Ranking eight arrangements of BH₂⁵⁺ at R = 1 bohr

Two electrons move in the continuum around fixed charges Z = 5, 1 and 1. In atomic units Ĥ is the sum of h = −∇²/2 − ΣZ/r for each electron and the Coulomb energies among the electrons and among the centres. With R = 1, the shapes are:
(a) H(1), B and H(2) lie on a line in that order, with spacing R (D∞h)
(b) B, H(1) and H(2) lie on a line in that order, with spacing R (C∞v)
(c) H(1), H(2) and B lie on a line in that order, with spacings R and 3R/2 (C∞v)
(d) H(1), B and H(2) lie on a line in that order, with spacings R and 3R/2 (C∞v)
(e) B, H(1) and H(2) lie on a line in that order, with spacings R and 3R/2 (C∞v)
(f) H(1), H(2) and B lie on a line in that order, with spacings R and 2R (C∞v)
(g) H(1), B and H(2) lie on a line in that order, with spacings R and 2R (C∞v)
(h) B, H(1) and H(2) lie on a line in that order, with spacings R and 2R (C∞v)
How are their lowest singlets and triplets ordered?

Bounds are rounded outwards (lower ones down, upper ones up). Widths come from the printed bounds.

Each shape's own Coulomb energy, and certified bounds on its lowest one-electron levels, are:

shape | centres' energy | lower bounds on the levels of h
(a) | 2·5/1 + 1/2 = 10.5 | 1σg −14.502, 1σu −5.458, 2σg −4.959
(b) | 1/1 + 5/1 + 5/2 = 8.5 | 1σ −14.009, 2σ −5.436, 1π −4.445
(c) | 1/1 + 5/1.5 + 5/2.5 ≈ 6.333 | 1σ −13.571, 2σ −4.789, 1π −4.135
(d) | 5/1 + 5/1.5 + 1/2.5 ≈ 8.733 | 1σ −14.170, 2σ −5.149, 3σ −4.662
(e) | 5/1 + 1/1.5 + 5/2.5 ≈ 7.667 | 1σ −13.914, 2σ −5.204, 1π −4.349
(f) | 1/1 + 5/2 + 5/3 ≈ 5.167 | 1σ −13.336, 2σ −4.314, 1π −3.933
(g) | 5/1 + 5/2 + 1/3 ≈ 7.833 | 1σ −14.006, 2σ −5.028, 1π −4.409
(h) | 5/1 + 1/2 + 5/3 ≈ 7.167 | 1σ −13.848, 2σ −5.077, 1π −4.283

The electrons' repulsion is positive, so filling those levels gives a lower bound, called bare. Bazley's bound restores part of the repulsion, by the Cauchy–Schwarz inequality 1/r₁₂ ≥ (Q r₁₂ Q)⁻¹ on a set Q of orbital pairs. Correlated Gaussians give the upper bound. If that lies below Bazley's bound ρ on the next level of the same symmetry (or a later one, if several are treated together), their residual, weighted by the inverse kinetic energy, gives a third lower bound (Temple and Lehmann). The lowest singlet has no node and so is totally symmetric, while for other spins the lower bounds are taken over every symmetry and Gaussians are tried in the likeliest. The leading configurations' weights are uncertified. Energies below include the centres' own, unrounded. Each enclosure's width is divided by the difference between the table's highest and lowest upper bounds, and braces group overlapping enclosures.

singlet | lowest found | bare | Bazley | best enclosure | width
(a) | ¹Σg⁺ (1σg)² 99% | −18.504 | −15.766 | [−15.53490663, −15.53489787] | 0.00029%
(b) | ¹Σ⁺ (1σ)² 98% | −19.518 | −16.759 | [−16.5483304, −16.5483149] | 0.00052%
(c) | ¹Σ⁺ (1σ)² 98% | −20.809 | −18.036 | [−17.8349475, −17.8349366] | 0.00036%
(d) | ¹Σ⁺ (1σ)² 98% | −19.607 | −16.837 | [−16.6358311, −16.6358121] | 0.00063%
(e) | ¹Σ⁺ (1σ)² 98% | −20.162 | −17.389 | [−17.1790326, −17.1790191] | 0.00045%
(f) | ¹Σ⁺ (1σ)² 98% | −21.506 | −18.728 | [−18.53232618, −18.53231870] | 0.00025%
(g) | ¹Σ⁺ (1σ)² 98% | −20.179 | −17.424 | [−17.2044685, −17.2044532] | 0.00051%
(h) | ¹Σ⁺ (1σ)² 98% | −20.530 | −17.752 | [−17.5444125, −17.5443972] | 0.00051%

So (f) < (c) < (h) < (g) < (e) < (d) < (b) < (a), with (f) the lowest of these by at least 0.69737120. Of 28 comparisons with the upper bounds, the bare bounds settle 1, Bazley's 26 and the best 28. Without the centres' energy the order is (a) < (d) < (b) < (g) < (e) < (h) < (c) < (f).

triplet | lowest found | bare | Bazley | best enclosure | width
(a) | ³Σu⁺ 1σg 1σu 98% | −9.460 | −8.333 | [−8.318426, −8.318269] | 0.0047%
(b) | ³Σ⁺ 1σ 2σ 97% | −10.945 | −9.950 | [−9.938279, −9.937950] | 0.0099%
(c) | ³Σ⁺ 1σ 2σ 95% | −12.027 | −11.156 | [−11.148824, −11.148493] | 0.0099%
(d) | ³Σ⁺ 1σ 2σ 98% | −10.586 | −9.499 | [−9.48894, −9.48772] | 0.037%
(e) | ³Σ⁺ 1σ 2σ 97% | −11.452 | −10.432 | [−10.413666, −10.413251] | 0.012%
(f) | ³Σ⁺ 1σ 2σ 90% | −12.484 | −11.654 | [−11.647276, −11.646779] | 0.015%
(g) | ³Σ⁺ 1σ 2σ 97% | −11.201 | −10.133 | [−10.118067, −10.117317] | 0.023%
(h) | ³Σ⁺ 1σ 2σ 97% | −11.759 | −10.725 | [−10.706829, −10.706411] | 0.013%

So (f) < (c) < (h) < (e) < (g) < (b) < (d) < (a), with (f) the lowest of these by at least 0.497955. Of 28 comparisons with the upper bounds, the bare bounds settle 14, Bazley's 28 and the best 28. Without the centres' energy the order is (a) < (b) < (d) < (e) < (g) < (h) < (c) < (f).